The spectral gap from a supersymmetric partner

(a) On the line let W = 2x³ − x and H₋ = −d²/dx² + W² − W′. Bound the gap Δ above its ground state.
(b) As in (a), with W = 2x³ − 3x/2.
(c) As in (a), with W = 2x³ − 2x.

Bounds are rounded outwards (lower ones down, upper ones up). Percentages come from the rounded numbers as printed.

(a) With Q = d/dx + W, H₋ = Q†Q annihilates the normalizable exp(−∫W). QQ† has the same spectrum without that zero, so Δ is the lowest level of H = QQ† = −d²/dx² + V, with V = W² + W′. V and its ground state are even, so only x > 0 is written. For x > 0, V = 4x⁶ − 4x⁴ + 7x² − 1.

The Bakry–Émery bound Δ ≥ inf 2W′ says nothing, as 2W′ = 12x² − 2 gets down to about −2.0.

For real w(x), integrating ‖ψ′ + wψ‖² by parts gives H = A†A + U, with A = d/dx + w and U = V + w′ − w² (w(0) = 0 leaves no boundary term). As A†A ≥ 0, Δ ≥ inf U, and a number lies under U if the difference can be written with no negative term.

With w = ax, U = 4x⁶ − 4x⁴ + (7 − a²)x² + a − 1, and inf U is largest near a = 2.45. For w = 39x/16,
  w′ = 39/16 and w² = 1521x²/256
  U = 4x⁶ − 4x⁴ + 271x²/256 + 23/16
  U − 23/16 = 4x⁶ − 4x⁴ + 271x²/256 = 4x²(x² − 1/2)² + 15x²/256 ≥ 0
so Δ ≥ 23/16 = 1.4375.

With w = kx³ + bx² + ax, U = (4 − k²)x⁶ − 2bkx⁵ − (2ak + b² + 4)x⁴ − 2abx³ + (−a² + 3k + 7)x² + 2bx + a − 1, and inf U is largest near a = 2.64, b = −0.581 and k = 0.775. For w = 5x³/6 − 2x²/3 + 8x/3,
  w′ = 5x²/2 − 4x/3 + 8/3 and w² = 25x⁶/36 − 10x⁵/9 + 44x⁴/9 − 32x³/9 + 64x²/9
  U = 119x⁶/36 + 10x⁵/9 − 80x⁴/9 + 32x³/9 + 43x²/18 − 4x/3 + 5/3
  U − 3/2 = (x − 1/4)²[(x − 5/6)²(119x²/36 + 1787x/216 + 2177/576) + 311x/3888 + 775/82944] + 245x/18432 + 301/147456 ≥ 0
so Δ ≥ 3/2 = 1.5.

No orthogonality is needed for an upper bound on the partner. Take ψ = (1 + 4x²/5)φ with φ = e^(−2x²), so that ψ′/φ = −16x³/5 − 12x/5. Averaging over the normalized φ², ⟨xⁿ⁺²⟩/⟨xⁿ⟩ = (n + 1)/8, so ⟨x²⟩ = 1/8, ⟨x⁴⟩ = 3/64, ⟨x⁶⟩ = 15/512, ⟨x⁸⟩ = 105/4096 and ⟨x¹⁰⟩ = 945/32768. Then
  norm = ⟨16x⁴/25 + 8x²/5 + 1⟩ = 3/100 + 1/5 + 1 = 123/100
  kinetic = ⟨256x⁶/25 + 384x⁴/25 + 144x²/25⟩ = 3/10 + 18/25 + 18/25 = 87/50
  potential = ⟨64x¹⁰/25 + 96x⁸/25 + 52x⁶/25 + 164x⁴/25 + 27x²/5 − 1⟩ = 189/2560 + 63/640 + 39/640 + 123/400 + 27/40 − 1 = 2761/12800
and Δ ≤ (87/50 + 2761/12800)/(123/100) = 25033/15744 < 1.5901.

So 1.5000 ≤ Δ ≤ 1.5901, a gap of 5.7% of Δ itself. Numerically (uncertified) Δ ≈ 1.58418. On the same scale the lower bounds 1.4375 and 1.5000 miss it by 9.3% and 5.3%, and the upper by 0.37%.

(b) For x > 0, V = 4x⁶ − 6x⁴ + 33x²/4 − 3/2.

The Bakry–Émery bound Δ ≥ inf 2W′ says nothing, as 2W′ = 12x² − 3 gets down to about −3.0.

With w = ax, U = 4x⁶ − 6x⁴ + (33/4 − a²)x² + a − 3/2, and inf U is largest near a = 2.45. For w = 39x/16,
  w′ = 39/16 and w² = 1521x²/256
  U = 4x⁶ − 6x⁴ + 591x²/256 + 15/16
  U − 15/16 = 4x⁶ − 6x⁴ + 591x²/256 = 4x²(x² − 3/4)² + 15x²/256 ≥ 0
so Δ ≥ 15/16 > 0.937.

With w = kx³ + bx² + ax, U = (4 − k²)x⁶ − 2bkx⁵ − (2ak + b² + 6)x⁴ − 2abx³ + (−a² + 3k + 33/4)x² + 2bx + a − 3/2, and inf U is largest near a = 2.69, b = −0.697 and k = 0.556. For w = x³/2 − 7x²/10 + 27x/10,
  w′ = 3x²/2 − 7x/5 + 27/10 and w² = x⁶/4 − 7x⁵/10 + 319x⁴/100 − 189x³/50 + 729x²/100
  U = 15x⁶/4 + 7x⁵/10 − 919x⁴/100 + 189x³/50 + 123x²/50 − 7x/5 + 6/5
  U − 41/40 = (x − 5/6)²[(x − 1/4)²(15x²/4 + 353x/40 + 19043/4800) + 1253x/60000 + 1553/384000] + 151x³/11250 + 521x²/216000 ≥ 0
so Δ ≥ 41/40 = 1.025.

Take ψ = (1 − 3x²/10)φ with φ = e^(−x²), so that ψ′/φ = 3x³/5 − 13x/5. Averaging over the normalized φ², ⟨xⁿ⁺²⟩/⟨xⁿ⟩ = (n + 1)/4, so ⟨x²⟩ = 1/4, ⟨x⁴⟩ = 3/16, ⟨x⁶⟩ = 15/64, ⟨x⁸⟩ = 105/256 and ⟨x¹⁰⟩ = 945/1024. Then
  norm = ⟨9x⁴/100 − 3x²/5 + 1⟩ = 27/1600 − 3/20 + 1 = 1387/1600
  kinetic = ⟨9x⁶/25 − 78x⁴/25 + 169x²/25⟩ = 27/320 − 117/200 + 169/100 = 1903/1600
  potential = ⟨9x¹⁰/25 − 147x⁸/50 + 3337x⁶/400 − 2217x⁴/200 + 183x²/20 − 3/2⟩ = 1701/5120 − 3087/2560 + 10011/5120 − 6651/3200 + 183/80 − 3/2 = −2679/12800
and Δ ≤ (1903/1600 − 2679/12800)/(1387/1600) = 12545/11096 < 1.131.

So 1.025 ≤ Δ ≤ 1.131, a gap of 9.4% of Δ itself. Numerically (uncertified) Δ ≈ 1.1232. On the same scale the lower bounds 0.937 and 1.025 miss it by 17% and 8.7%, and the upper by 0.69%.

(c) For x > 0, V = 4x⁶ − 8x⁴ + 10x² − 2.

The Bakry–Émery bound Δ ≥ inf 2W′ says nothing, as 2W′ = 12x² − 4 gets down to about −4.0.

With w = ax, U = 4x⁶ − 8x⁴ + (10 − a²)x² + a − 2, and inf U is largest near a = 2.45. For w = 29x/12,
  w′ = 29/12 and w² = 841x²/144
  U = 4x⁶ − 8x⁴ + 599x²/144 + 5/12
  U − 5/12 = 4x⁶ − 8x⁴ + 599x²/144 = 4x²(x² − 1)² + 23x²/144 ≥ 0
so Δ ≥ 5/12 > 0.416.

The state ψ = e^(−ax²/2) has ⟨xⁿ⁺²⟩/⟨xⁿ⟩ = (n + 1)/(2a), and kinetic energy a/2. So ⟨H⟩ = a/2 + 15/(2a³) − 6/a² + 5/a − 2, which has a minimum near a = 2.70, and a = 8/3 gives Δ ≤ 4/3 + 405/1024 − 27/32 + 15/8 − 2 = 2335/3072 < 0.761.

So 0.416 ≤ Δ ≤ 0.761, a gap of 46% of Δ itself. Numerically (uncertified) Δ ≈ 0.7487. On the same scale the lower bound misses it by 44%, and the upper by 1.6%.